Temple's bound by hand for the lowest S level of charges −1, −1, +2 with masses 8, 1, ∞

Particles 1, 2 and 3 have charges −1, −1, +2 and masses 8, 1, ∞, and move in continuous space. With ħ = 1,
H = p₁²/16 + p₂²/2 − 2/r₁ − 2/r₂ + 1/r₁₂,
where r₁ and r₂ are measured from particle 3.
The S sector has L = 0 and even parity. Its continuum starts at E∞ = −16, the 1s energy of the pair (1, 3). Enclose its lowest level E₁ with a single exponential, relative to the binding energy B = E∞ − E₁.

Bounds are rounded outwards (lower ones down, upper ones up). Gaps and the final percentages come from the printed numbers.

The next level. Removing the positive term 1/r₁₂ lowers the first levels to −18 (1s1s), −16.5 (1s2s), −146/9 (1s3s) and −16.125 (1s4s). On 1s1s, 1s2s and 1s3s, r₁₂ has the matrix D ≈ [0.7577, −0.2778, −0.1210; −0.2778, 3.002, −0.9250; −0.1210, −0.9250, 6.751], and by Cauchy–Schwarz 1/r₁₂ is at least the operator that is D⁻¹ on them and 0 elsewhere (Bazley's projection). Adding D⁻¹ to their energies gives [−16.62143, 0.14114, 0.04405; 0.14114, −16.13775, 0.05216; 0.04405, 0.05216, −16.06616], with eigenvalues −16.6610, −16.1463 and −16.0180. 1s4s and the higher states stay put, so, rounding down, E₂ ≥ −16.147. With no level in between, (H − E₁)(H + 16.147) ≥ 0, which is Temple's E₁ ≥ ⟨H⟩ − σ²/(−16.147 − ⟨H⟩) for a state with ⟨H⟩ < −16.147 and variance σ².

An uncorrelated function. Take φ = exp(−16r₁ − 0.3r₂), with θᵢ the angle at particle i:
Hφ/φ = −16.045 − 1.7/r₂ + 1/r₁₂.
Here ⟨1/r₂⟩ = 0.3 and ⟨1/r₁₂⟩ ≈ 0.29980, so ⟨H⟩ ≈ −16.04500 − 0.51000 + 0.29980 = −16.2552. Also ⟨1/r₁₂²⟩ ≈ 0.17918, ⟨1/r₂²⟩ = 0.18 and ⟨1/(r₂r₁₂)⟩ ≈ 0.17506. The covariances of 1/r₂ and 1/r₁₂ are
[0.09000, 0.08512; 0.08512, 0.08930].
Weighted by the coefficients in Hφ/φ, the diagonal gives 0.2601 + 0.0893 and the cross terms −0.2894, so σ² ≈ 0.0600. Subtracting 0.0600/0.1082 gives −16.810 ≤ E₁ ≤ −16.2552.

For scale, a separate calculation with 111 Hylleraas terms gives −16.50933 ≤ E₁ ≤ −16.50921, whose upper end gives B ≈ 0.509. These are several choices of exp(−αr₁ − βr₂ + γr₁₂), some tuned on a coarse grid:
choice | α, β, γ | E₁ ≤ | σ² | E₁ ≥ | gap/B
hydrogenic | 16, 2, 0 | −16.046 | 3.48 | none, as ⟨H⟩ > −16.147 | –
tuned for ⟨H⟩ at γ = 0 | 16, 1, 0 | −16.5067 | 0.282 | −17.291 | 1.5
tuned for Temple at γ = 0 | 16, 0.3, 0 | −16.2552 | 0.0600 | −16.810 | 1.1
tuned for ⟨H⟩ | 16, 1.1, 0.1 | −16.507 | 0.2206 | −17.120 | 1.2
tuned for Temple | 16, 0.3, 0 | −16.2552 | 0.0600 | −16.810 | 1.1
exact cusps | 16, 2, 8/9 | −16.460 | 1.03 | −19.76 | 6.5

One more term, ψ = (1 + t f) exp(−16r₁ − 0.3r₂), with t chosen for the lower bound:
f | t | E₁ ≤ | σ² | E₁ ≥ | gap/B
r₂² | −0.0023 | −16.2711 | 0.0661 | −16.804 | 1.0
The table leaves out f = r₁₂, r₁₂², r₁r₂ cos θ₃, (r₁ − r₂)², r₁r₂, r₁, r₂ and (r₁₂ − r₂), each of which removes under 3% of the lower bound's error. For f = r₂², in Lehmann's form, E₁ ≥ −16.147 + ‖(H + 16.147)ψ‖²/⟨ψ|H + 16.147|ψ⟩ ≈ −16.147 − (0.07170 + 0.6683t + 15.17t²)/(0.1082 + 0.2000t − 155.6t²), which at t = −0.0023 is at least −16.804.

Measured from −16.50921, that function's upper bound is 47% of B higher and its lower bound 58% lower, against 290% without repulsion. Bazley's small matrix itself gives E₁ ≥ −16.661, which is 30% lower, and so beats every Temple bound from these one- and two-term functions.